Bose–Hubbard model on the simple cubic lattice at fixed chemical potential: moment bootstrap

Each site of the infinite simple cubic lattice holds any number of bosons, n = b†b. A site has 6 neighbours.
H = −Σ_⟨ij⟩ (b_i†b_j + h.c.) + 4 Σ n_i(n_i − 1) − 7 Σ n_i.
Bound e, the lowest energy per site over all particle numbers.

Bounds and proved ranges are rounded outwards (lower ends down, upper ends up). Gaps come from the rounded bounds.

For a first lower bound, dropping (b_i − b_j)†(b_i − b_j) ≥ 0 from every bond leaves 4n(n − 1) − 13n on each site. For n = 0, 1, 2, … this convex function starts 0, −13, −18, −15, −4, so e ≥ −18.

Trial states give the upper bounds −13.481 from a mean-field product with ⟨n⟩ = 1.93 and |⟨b⟩| = 1.30; −13.518 from a product of clusters of 4 sites.

The bootstrap works with the moments of a large periodic lattice's ground state, which stays a ground state when averaged over the space group, complex conjugation and the global phase. Let 1 be a neighbour of site 0, and average over the choices. Then
e = −7⟨n⟩ + 4⟨b†²b²⟩ − 6⟨b₀†b₁⟩.
Minimizing this under constraints that the ground state obeys gives a lower bound. For any operators O, the matrix ⟨O†O′⟩ is positive (positivity), and ⟨[H, O]⟩ = 0 (stationarity). As no O can lower the energy, the matrix G(O, O′) = ½⟨O†[H, O′] + O′†[H, O]⟩ is positive too (stability). For example,
G(b, b) = 7⟨n⟩ − 8⟨b†²b²⟩ + 6⟨b₀†b₁⟩
G(b†, b†) = −7 + 9⟨n⟩ + 8⟨b†²b²⟩ − 6⟨b₀†b₁⟩
G(n, n) = 6⟨b₀†b₁⟩
G(b², b²) = 6⟨b†²b²⟩ − 16⟨b†³b³⟩ + 12⟨b₀†²b₀b₁⟩
G(b†b², b†b²) = −⟨b†²b²⟩ − 17⟨b†³b³⟩ − 8⟨b†⁴b⁴⟩ + 12⟨b₀†²b₀b₁⟩ + 6⟨b₀†³b₀²b₁⟩
G(b†², b†²) = −12 + 72⟨n⟩ + 90⟨b†²b²⟩ + 16⟨b†³b³⟩ − 24⟨b₀†b₁⟩ − 12⟨b₀†²b₀b₁⟩
G(b, b†b²) = −⟨b†²b²⟩ − 8⟨b†³b³⟩ + 6⟨b₀†²b₀b₁⟩

The first rung is positivity for the operators 1, b₀², b₀³, and b, b† and n on site 0 and its 6 neighbours. Later rungs add stationarity and stability, which grow with the moments in use, and these groups of operators with their adjoints (not counting any that the first rung has):
hops (12 operators): b_i†b_j, n_j on bonds at site 0
far (36 operators): b within two steps
cubics (62 operators): b_i, n_i b_i, n_i b_j, b_i†b_j² on the hops' bonds
pairs (25 operators): b_i², b_i b_j there
quartics (37 operators): b_i†²b_i², b_i†²b_i b_j, n_i n_j there
integers: ⟨O†(n₀ − m)(n₀ − m − 1)O′⟩ is positive, for m = 0…3 and O of degree 2 or less
Each dual certificate is checked in interval arithmetic. Its residual is controlled by a priori bounds ⟨b†ᵏbᵏ⟩ ≤ 2.7, 4.3, 5.7, 6.8, … for k = 1, 2, …, which follow from G(bᵏ, bᵏ) ≥ 0.

Each row keeps the earlier constraints. Where there was a choice, the first column shows the gap that each candidate would leave, and the best was taken. Gaps to −13.518 are relative to the size of the best trial state's hopping energy, which is 10.2.
gap if added | added | moments | largest matrix | e ≥ | gap | seconds (other candidates excluded)
– | first rung | 9 | 8 | −18.063 | 45% | 0.04
– | stationarity and stability | 15 | 8 | −18.063 | 45% | 0.03
hops 8.7%, far 45%, cubics 16%, pairs 45%, quartics 32%, integers 44% | hops | 58 | 20 | −14.409 | 8.7% | 0.08
far 8.7%, cubics 5.6%, pairs 6.5%, quartics 4.9%, integers 8.7% | quartics | 138 | 57 | −14.015 | 4.9% | 0.2
far 4.9%, cubics 4.2%, pairs 4.9%, integers 4.5% | cubics | 355 | 57 | −13.942 | 4.2% | 1
far 2.9%, pairs 4.1%, integers 4.1% | far | 495 | 57 | −13.816 | 2.9% | 2
pairs 2.9%, integers 2.9% | pairs | 495 | 57 | −13.814 | 2.9% | 3
– | integers | 495 | 57 | −13.813 | 2.9% | 3
The last rung has 46 stationarity equations. Its gap is 6.7% without stability, 5.6%* without quartics, 4.6% without hops, 4.5% without cubics, 4.1% without far and still 2.9% without any one of stationarity, pairs or integers. An asterisk means that the solver stalled short of the optimum, and the entry is the best that was certified with those constraints or some of them.

Some optimal moments of the first and last rungs follow. They are uncertified, and quantities at an optimum use their unrounded values. Extremizing a moment on the last rung, with the energy held below the best trial state's, proves a range for it. A dash marks a first-rung moment that isn't in e.
moment | first rung | last rung | proved range
⟨n⟩ | 2.13 | 1.94 | 1.85 to 2.02
⟨b†²b²⟩ | 2.39 | 2.52 | 2.27 to 2.73
⟨b₀†b₁⟩ | 2.13 | 1.72 | 1.58 to 1.78
⟨n₀n₁⟩ | – | 3.69 | 3.37 to 3.97
⟨b†³b³⟩ | – | 2.00 | 1.65 to 2.28
At the last optimum, G(b, b†b²)² ≤ G(b, b) G(b†b², b†b²) reads 2.07² ≤ 3.73 × 5.08. The bounds leave open whether the density is exactly 2. In all, −13.813 ≤ e ≤ −13.518. Fitted to the last rung's moments, the operator A ≈ b₀ + 0.58n₀b₀ − 0.31 Σ_j b_j + 0.036n₀ Σ_j b_j − 0.048 Σ_j n_j b_j has ⟨A†A⟩ = 0.0052 before rounding, against 1.9 for its first term alone, so its square is a nearly tight constraint.

With stationarity, stability, hops, quartics and cubics added, at other chemical potentials:
coefficient of Σ n | e ≥ | trial state's e | ⟨n⟩
−3 | −7.20 | −6.84 | 1.25 to 1.53
−5 | −10.31 | −9.91 | 1.52 to 1.79
−9 | −18.10 | −17.64 | 2.05 to 2.31
−11 | −22.77 | −22.28 | 2.31 to 2.56